Stability against breakup of charges (−1, −3, +6, −2) of masses (10, 3, 1, 1) in a plane

Four point charges move in a continuous plane, with H = Σ pᵢ²/2mᵢ + Σᵢ<ⱼ qᵢqⱼ/rᵢⱼ and ħ = 1. Particles 1 to 4 have charges −1, −3, +6, −2 and masses 10, 3, 1, 1. E is the bottom of the spectrum, at zero total momentum. Labels such as 13 name groups of particles. Is there a bound state, and by how much?

All bounds are rounded outwards (lower ones down, upper ones up). Percentages come from the printed numbers and, except the first trial function's, are rounded down.

By the HVZ theorem the continuum starts at the lowest breakup into two fragments. A trial energy proves binding only against lower bounds on those. A fragment with no attraction counts as 0, and a pair with attraction −g/r and ν = 1/mᵢ + 1/mⱼ has −2g²/ν. Triples are bounded below by a verified local energy (Barta) or by their pairs. Upper bounds come from Gaussians or from their own breakups. Rounded outwards:
13: g = 6, ν = 1.1, energy [−65.46, −65.45]
23: g = 18, ν = 4/3, energy −486
34: g = 12, ν = 2, energy −144
123: [−532.17, −528.21], at least 8.6% below its pair 23
134: [−196.55, −195.91], at least 36% below its pair 34
234: [−547.84, −545.61], at least 12% below its pair 23

The breakups are:
fragments | their charges | energy
234 + 1 | +1, −1 | [−547.84, −545.61]
123 + 4 | +2, −2 | [−532.17, −528.21]
14 + 23 | −3, +3 | −486
134 + 2 | +3, −3 | [−196.55, −195.91]
12 + 34 | −4, +4 | −144
13 + 24 | +5, −5 | [−65.46, −65.45]
124 + 3 | −6, +6 | 0
The lowest is 234 + 1. If the lowest breakup has oppositely charged fragments, their 1/r tail binds them. Here every breakup is of that type. So the system is bound whatever a trial function gives.

A first trial function is exp(−Σ aᵢⱼrᵢⱼ²), with a₁₃ = 2.9, a₂₃ = 280, a₃₄ = 16 and the rest zero. Its kinetic energy is Σaν ≈ (2.9 × 1.1 + 280 × 4/3 + 16 × 2) ≈ 409. Each ⟨1/r⟩ is √(2π/Ω), where Ω is the pair's resistance in a network of conductances aᵢⱼ: Ω₁₂ = 0.3484, Ω₁₃ = 0.3448, Ω₁₄ = 0.4073, Ω₂₃ = 0.003571, Ω₂₄ = 0.06607, Ω₃₄ = 0.06250. The potential energy is 3 × 4.247 − 6 × 4.269 + 2 × 3.928 − 18 × 41.95 + 6 × 9.752 − 12 × 10.03 ≈ −822. The total, about −413, is 25% short of −547.84.

Sums of such Gaussians, with every aᵢⱼ locally optimized as a random search adds terms, under a growing cap on their widths, give in ball arithmetic the upper bounds U. Margins are relative, and rounded down.
Gaussians | U | margin below −547.84 | below −545.61 (no proof) | seconds
1 | −435 | −20.6% | −20.3% | 0.02
3 | −533 | −2.71% | −2.32% | 0.08
8 | −555 | 1.30% | 1.72% | 0.2
20 | −562.80 | 2.73% | 3.15% | 0.8
60 | −564.84 | 3.10% | 3.52% | 2.4
200 | −565.06 | 3.14% | 3.56% | 11

U first passes −547.84 with eight Gaussians. The system is bound, by at least 17.2. A separate splitting of H into triples gives E ≥ −579.5, so the binding energy is at most 33.9.

In the last trial state (⟨1/r⟩ is rounded so as to raise the energy, and ⟨r⟩ is uncertified):
pairs | qᵢqⱼ | ⟨1/r⟩ | ⟨r⟩ | ⟨r⟩ of the pair alone
12 | +3 | 20.073 | 0.0855 | –
13 | −6 | 22.408 | 0.0862 | 0.0917
14 | +2 | 11.201 | 0.148 | –
23 | −18 | 53.655 | 0.0373 | 0.0370
24 | +6 | 14.214 | 0.127 | –
34 | −12 | 16.481 | 0.125 | 0.0833